Error bounds on the N3–C4 π bond order in 2H-1,2,3-triazole

2H-1,2,3-Triazole, C₂H₃N₃, is the planar ring N–NH–N–CH–CH, numbered 1 to 5 in that order. The ring atoms lie on a circle in the yz plane, with z pointing from its centre to N2 and numbers increasing from +z towards +y, and outside bonds are radial. Its bonds, and their symmetric copies, are N1–N2 = 1.32, N3–C4 = 1.32, C4–C5 = 1.43, N–H = 1.01 and C–H = 1.09 Å. Ĥ is the Coulomb Hamiltonian of 6 π electrons (30 more are frozen) in 5 orbitals: π₁² π₂² π₃² of Hartree–Fock (RHF) in cc-pVDZ, and the 2 virtual π combinations closest to the STO-3G space. Its rounded integrals define a finite-basis problem, not the continuum one. Energies are in mEh, with totals counted from E(RHF) = −240.788 Eh. The Fock levels are π₁ −646 (44% on N2), π₂ −393 (38% each on N1 and N3), π₃ −379 (35% on N2), π₄ 231 (30% each on N1 and N3) and π₅ 325 (38% each on C4 and C5). Percentages are uncertified weights of orbitals on atoms and, below, of vectors in excitations i → a of the RHF determinant (only the largest are listed).

ψ is the lowest of 28 ¹A₁ states (in C₂v), and A is the N3–C4 π bond order, ½(u†v + v†u) summed over spin, for their atomic p_x orbitals u and v, averaged over its C₂v images. Operators are projected on these states. Atomic orbitals are the valence STO-3G functions, projected on the active orbitals and Löwdin-orthogonalized. Enclose ⟨A⟩ in ψ from the means E, a and standard deviations σ, Δ of Ĥ, A in trial states φ: the normalized Møller–Plesset wavefunctions through a given order. A sharp floor under the second level may be used. Bounds are rounded outwards. Widths are taken from the printed bounds; other table entries, intermediate steps and diagnostics use unrounded values.

As an exception, ratios quoted in the text come from the printed numbers. Bounds on sin θ are rounded up, and the worst-case cos θ down.

The one-electron matrix of A has the rounded eigenvalues −0.25 (×2), 0, 0.25 (×2). Filling the unrounded ones from either end with 3 pairs gives A₋ = −1 ≤ A ≤ A₊ = 1. Shell by shell, RHF gives 2×0.1287 (π₁) + 2×0.2139 (π₂) + 2×0.0420 (π₃) ≈ 0.769. The determinant's Δ² = 2×0.142² (π₃ → π₄) + 2×0.129² (π₂ → π₅) + … ≈ 0.272², and its σ² = 221² is 21% π₂² → π₄², 18% π₂ π₃ → π₄ π₅ and 15% π₁ π₂ → π₄ π₅. The second ¹A₁ level (54% π₃ → π₄), rounded down, is β = 249. A verified Cholesky factorization of Ĥ − β plus a rank-one term proves that only ψ lies below it (this step needs the whole matrix, and is not timed below).

Write ψ = φ cos θ + χ sin θ, with χ ⊥ φ. Any admixture of levels above β adds to the spread of φ's energy, so (Temple, Eckart) tan θ ≤ σ/(β − E), which for order 1 is 90.10/(249 + 46.7): at worst, sin θ = 0.2915 and cos θ = 0.9565. If B ⪰ 0 has mean b in φ, Cauchy–Schwarz gives ⟨B⟩ ≥ ⟨ψ|B|φ⟩²/b ≥ (b cos θ − Δ sin θ)²/b for a positive bracket (Weinhold). Here a = 0.752 and Δ = 0.2948. For B = A + 1 the bracket is 1.752×0.9565 − 0.2948×0.2915 = 1.590, so ⟨A⟩ ≥ −1 + 1.590²/1.752 ≈ 0.44. For B = 1 − A the bracket is 0.248×0.9565 − 0.2948×0.2915 = 0.151, so ⟨A⟩ ≤ 1 − 0.151²/0.248 ≈ 0.91.

The same steps for each trial state, with the milliseconds taken to find it, give:
φ | dimension | ms | E | σ | a | Δ | sin θ ≤ | lower | upper
RHF | 1 | <0.1 | 0.0 | 221 | 0.769 | 0.272 | 0.665 | −0.27 | A₊
order 1 | 16 | 0.1 | −46.7 | 90.1 | 0.752 | 0.295 | 0.292 | 0.44 | 0.91
order 2 | 28 | 0.2 | −54.6 | 42.2 | 0.737 | 0.315 | 0.138 | 0.61 | 0.83
order 3 | 28 | 0.3 | −56.3 | 20.8 | 0.730 | 0.326 | 0.0681 | 0.678 | 0.774
order 4 | 28 | 0.3 | −56.7 | 10.4 | 0.727 | 0.332 | 0.0341 | 0.702 | 0.750
order 6 | 28 | 0.4 | −56.8 | 2.55 | 0.725 | 0.337 | 0.00833 | 0.718 | 0.731
order 8 | 28 | 1 | −56.8 | 0.581 | 0.7242 | 0.338 | 0.00190 | 0.7229 | 0.7256

The RHF value, 0.76907, is first excluded by order 4, and order 8 proves that correlation in this space lowers ⟨A⟩ by 0.0434 to 0.0462. The width at order 8 is 6.0% of 0.0450, the distance from RHF's 0.7691 to the uncertified true 0.7241.

Diagonalization (uncertified) gives E₀ = −56.80 and ⟨A⟩ = 0.72411, and locates the slack. For some of the trial states, the table compares the bound on sin θ that an exact E₀ would allow with the true value, and then shows what the error χ is made of and how much it changes ⟨A⟩:
φ | E − E₀ | Eckart's √((E − E₀)/(β − E₀)) | true sin θ | χ | unsigned cosine of χ and (A − a)φ | linear term, sin 2θ ⟨χ, Aφ⟩ | ⟨A⟩ − a
order 1 | 10 | 0.19 | 0.12 | 90% doubles | 0.26 | −0.018 | −0.028
order 2 | 2.2 | 0.086 | 0.055 | 81% doubles | 0.31 | −0.011 | −0.013
order 3 | 0.53 | 0.042 | 0.027 | 73% doubles | 0.30 | −0.0054 | −0.0061
order 4 | 0.13 | 0.021 | 0.014 | 66% doubles | 0.28 | −0.0026 | −0.0027
order 6 | 0.0076 | 0.0050 | 0.0034 | 55% doubles | 0.22 | −0.00052 | −0.00052

At order 2, the bound on sin θ is 2.5 times the truth: it allows for an error only 306 above E₀, while the root-mean-square excitation is 763.

With order 8's sin θ ≤ 0.00190, the same quantity at some other places (* averaged over equivalent places) is bounded too:
place | range | RHF | a | Δ | lower | upper
N1–N2* | [−0.71, 0.71] | 0.4997 | 0.4757 | 0.276 | 0.4746 | 0.4768
C4–C5 | [−1, 1] | 0.5625 | 0.5344 | 0.473 | 0.5325 | 0.5362

This proves the order N1–N2 < C4–C5 < N3–C4.